Two electrons in a triple well, in one dimension

Two electrons (ħ = m = 1) move in the continuum on the whole line, in the potential v(x) = −2.5 exp(−(x + 2.5)²/0.5625) − 2 exp(−x²/0.5625) − 2.5 exp(−(x − 2.5)²/0.5625). They have the softened Coulomb repulsion w(r) = 2/√(r² + 0.25). E is the lowest singlet, and E′ the lowest triplet.

Bounds, including those on v and orbital energies, are rounded outwards (lower ones down, upper ones up). Tabulated gaps come from the printed numbers.

Cutting the line at ±7 with Neumann conditions can only lower E, and v ≥ −0.001 outside. With one or two electrons out there, their repulsion dropped and the rest bounded as below, the energy is at least −1.382 − 0.001 = −1.383 or −2 × 0.001 = −0.002. So a lower bound for |x| < 7 holds on the whole line, up to −1.383.

Inside the cuts, orbitals 1 to 5 have energies of at least −1.382, −1.350, −0.952, 0.004, 0.049. Dropping w gives E ≥ −2 × 1.382 = −2.764.

A preliminary trial state gives E ≤ −2.3. Bazley's inequality w ≥ P[P(w + c)⁻¹P]⁻¹P − c holds for any projection P and shift c > 0. If P keeps the orbital products with energy under the cutoff −2.3 + c, all others stay at or above −2.3, and a finite matrix gives the bound. For the orbitals (1,1) alone, ⟨w⟩ ≈ 1.449 would become 1/0.5046 − 1 ≈ 0.982 at c = 1. The cutoff −1.3 keeps ten singlets and gives −2.304. The best trial state's main configurations in the first eight orbitals have these uncertified weights.
orbitals | energy | in that matrix's lowest state | in the best trial state (hard-wall orbitals)
(1,1) | −2 × 1.382 = −2.764 | 0.4875 | 0.4870
(2,2) | −2 × 1.350 = −2.700 | 0.4822 | 0.4820
(1,3) | −1.382 − 0.952 = −2.334 | 0.0297 | 0.0298
(2,4) | −1.350 + 0.004 = −1.346 | 0.0004 | 0.0006
(1,5) | −1.382 + 0.049 = −1.333 | 0.0001 | 0.0004
all others | – | 0.0001 | 0.0002

Rayleigh–Ritz with walls at ±7 gives upper bounds, and gaps are relative to w's effect, 0.461.
c | cutoff | Neumann states | lower | upper | gap | time
1 | −1.3 | 10 | −2.3033 | −2.3008 | 0.54% | 20 ms
3 | 0.7 | 38 | −2.302906 | −2.302873 | 0.0072% | 30 ms
10 | 7.7 | 157 | −2.302902 | −2.302884 | 0.0039% | 40 ms
So −2.302902 ≤ E ≤ −2.302884. Even without w, the enclosures of the orbital energies would leave a gap of 6.9×10⁻⁶. Removing one electron leaves one electron in [−1.38188, −1.38186], costing 0.921004 to 0.921042.

The same method encloses the other state.
state | bound without w (inside the cuts) | main orbitals and weight | lower | upper | minus E
lowest triplet | −2.732 | (1,2), 97% | −2.302818 | −2.302799 | [0.000066, 0.000103]

Other repulsions give:
w | E | E′ − E (≥ 0 by Lieb–Mattis)
0.2/√(r² + 0.25) | [−2.69190, −2.69188] | [0.00539, 0.00543]
0.5/√(r² + 0.25) | [−2.62217, −2.62215] | [0.00177, 0.00181]
1/√(r² + 0.25) | [−2.51320, −2.51318] | [0.00050, 0.00055]
3/√(r² + 0.25) | [−2.09735, −2.09732] | [0, 0.00005]